Symmetry sectors of the t–J model on a graph of five sites and seven bonds

The bonds ⟨ij⟩ are 1–2, 1–3, 2–3, 2–4, 2–5, 3–4, 3–5. N electrons, at most one to a site, hop with amplitude −t and interact by Σ J(Sᵢ·Sⱼ − nᵢnⱼ/4). Enclose the lowest eigenvalue E₀, and find its symmetry, for
  (a) N = 2; t = 1; J = 4
  (b) N = 2; t = 1 on 2–3 and −1 elsewhere; J = 4 on 2–3 and 2 elsewhere
  (c) N = 2; t = 3 on 2–3 and −1 elsewhere; J = 4 on 2–3 and 1 elsewhere

Bounds are rounded outwards (lower ones down, upper ones up), and the distance from E₀ to the levels of any other sector is rounded down.

(a) Label an empty site 0, and order the creation operators by site, ↑ before ↓. A symmetry relabels them, and reordering gives a sign. Take Sᶻ = 0, which every multiplet has. Split the 20 states by their signs under the site swap (1 4)(2 3), the site swap (1 4) and ↑ ↔ ↓. In a sector, the amplitudes of a few configurations fix the rest, and each row below gives Hψ at one of them.

Sector (+ + +), on ↑↓000, ↑000↓, 0↑00↓: [[−1, −1, 0], [−2, 0, −2], [0, −2, −1]]. Each diagonal entry, less the sizes of the rest of its row, gives the start of a Gershgorin disc: −2, −4, −3. So no level is below −4.

Sector (+ + −), on ↑↓000, ↑00↓0, ↑000↓, 0↑↓00, 0↑00↓: [[−5, −1, −1, −1, 0], [−4, 0, 0, 0, 0], [−2, 0, 0, 0, −2], [−4, 0, 0, −4, −2], [0, 0, −2, −1, −5]]. Its characteristic polynomial is x⁵ + 14x⁴ + 49x³ − 20x² − 172x + 64 = (x² + 5x − 2)(x³ + 9x² + 6x − 32). At x = −7.68 − u, x³ + 9x² + 6x − 32 is −(u³ + 14.04u² + 44.7072u + 0.223…), which has no zero for u ≥ 0, and at x = −7.67 it has the other sign, about 0.22. The factor x² + 5x − 2 first vanishes at −5/2 − √33/2 ≈ −5.37. So the lowest root lies between −7.68 and −7.67.

Sector (+ − +), on ↑↓000: one level, 1.

Sector (+ − −), on ↑↓000: one level, −3.

Sector (− + +), on ↑↓000, 0↑↓00, 0↑00↓: [[1, 1, 0], [4, 0, −2], [0, −1, 1]]. Gershgorin's discs start at 0, −6, 0. So no level is below −6.

Sector (− + −), on ↑↓000, 0↑00↓: [[−3, 0], [0, −3]]. Gershgorin's discs start at −3, −3. So no level is below −3.

Sector (− − +), on ↑↓000, ↑00↓0, ↑000↓: [[−1, −1, −1], [−4, 0, 0], [−2, 0, 0]]. Gershgorin's discs start at −3, −4, −2. So no level is below −4.

Sector (− − −), on ↑↓000, ↑000↓: [[−5, −1], [−2, 0]]. Gershgorin's discs start at −6, −2. So no level is below −6.

So −7.68 ≤ E₀ ≤ −7.67, in sector (+ + −). Every level of the other sectors is at least 1.67 higher. Under ↑ ↔ ↓, total spin S has the sign (−1)^(N/2 − S), and only S = 0 and 1 occur. The spin is 0.

(b) Split the 20 states by their signs under the site swap (1 4)(2 3), the site swap (1 4) and ↑ ↔ ↓.

Sector (+ + +), on ↑↓000, ↑000↓, 0↑00↓: [[−1, 1, 0], [2, 0, 2], [0, 2, −1]]. Gershgorin's discs start at −2, −4, −3. So no level is below −4.

Sector (+ + −), on ↑↓000, ↑00↓0, ↑000↓, 0↑↓00, 0↑00↓: [[−3, 1, 1, 1, 0], [4, 0, 0, 0, 0], [2, 0, 0, 0, 2], [4, 0, 0, −4, 2], [0, 0, 2, 1, −3]]. Its polynomial is x⁵ + 10x⁴ + 17x³ − 52x² − 92x + 64 = (x − 2)(x² + 3x − 2)(x² + 9x + 16). The factor x² + 9x + 16 first vanishes at −9/2 − √17/2 ≈ −6.56 and x² + 3x − 2 first vanishes at −3/2 − √17/2 ≈ −3.56. The lowest root is −9/2 − √17/2 ≈ −6.5616.

Sector (+ − +), on ↑↓000: one level, 1.

Sector (+ − −), on ↑↓000: one level, −1.

Sector (− + +), on ↑↓000, 0↑↓00, 0↑00↓: [[1, −1, 0], [−4, 0, 2], [0, 1, 1]]. Gershgorin's discs start at 0, −6, 0. So no level is below −6.

Sector (− + −), on ↑↓000, 0↑00↓: [[−1, 0], [0, −1]]. Gershgorin's discs start at −1, −1. So no level is below −1.

Sector (− − +), on ↑↓000, ↑00↓0, ↑000↓: [[−1, 1, 1], [4, 0, 0], [2, 0, 0]]. Gershgorin's discs start at −3, −4, −2. So no level is below −4.

Sector (− − −), on ↑↓000, ↑000↓: [[−3, 1], [2, 0]]. Gershgorin's discs start at −4, −2. So no level is below −4.

So E₀ = −9/2 − √17/2 ≈ −6.5616, in sector (+ + −). Every level of the other sectors is at least 0.56 higher. The spin is 0.

(c) Split the 20 states by their signs under the site swap (1 4)(2 3), the site swap (1 4) and ↑ ↔ ↓.

Sector (+ + +), on ↑↓000, ↑000↓, 0↑00↓: [[−3, 1, 0], [2, 0, 2], [0, 2, −3]]. Gershgorin's discs start at −4, −4, −5. So no level is below −5.

Sector (+ + −), on ↑↓000, ↑00↓0, ↑000↓, 0↑↓00, 0↑00↓: [[−4, 1, 1, 1, 0], [4, 0, 0, 0, 0], [2, 0, 0, 0, 2], [4, 0, 0, −4, 2], [0, 0, 2, 1, −4]]. Its polynomial is x⁵ + 12x⁴ + 32x³ − 40x² − 132x + 64 = (x² + 4x − 2)(x³ + 8x² + 2x − 32). At x = −7.08 − u, x³ + 8x² + 2x − 32 is −(u³ + 13.24u² + 39.0992u + 0.0437…), and at x = −7.07 it is about 0.35. The factor x² + 4x − 2 first vanishes at −2 − √6 ≈ −4.45. So the lowest root lies between −7.08 and −7.07.

Sector (+ − +), on ↑↓000: one level, 3.

Sector (+ − −), on ↑↓000: one level, 2.

Sector (− + +), on ↑↓000, 0↑↓00, 0↑00↓: [[3, −1, 0], [−4, 0, 2], [0, 1, 3]]. Gershgorin's discs start at 2, −6, 2. So no level is below −6.

Sector (− + −), on ↑↓000, 0↑00↓: [[2, 0], [0, 2]]. Gershgorin's discs start at 2, 2. So no level is below 2.

Sector (− − +), on ↑↓000, ↑00↓0, ↑000↓: [[−3, 1, 1], [4, 0, 0], [2, 0, 0]]. Gershgorin's discs start at −5, −4, −2. So no level is below −5.

Sector (− − −), on ↑↓000, ↑000↓: [[−4, 1], [2, 0]]. Gershgorin's discs start at −5, −2. So no level is below −5.

So −7.08 ≤ E₀ ≤ −7.07, in sector (+ + −). Every level of the other sectors is at least 1.07 higher. The spin is 0.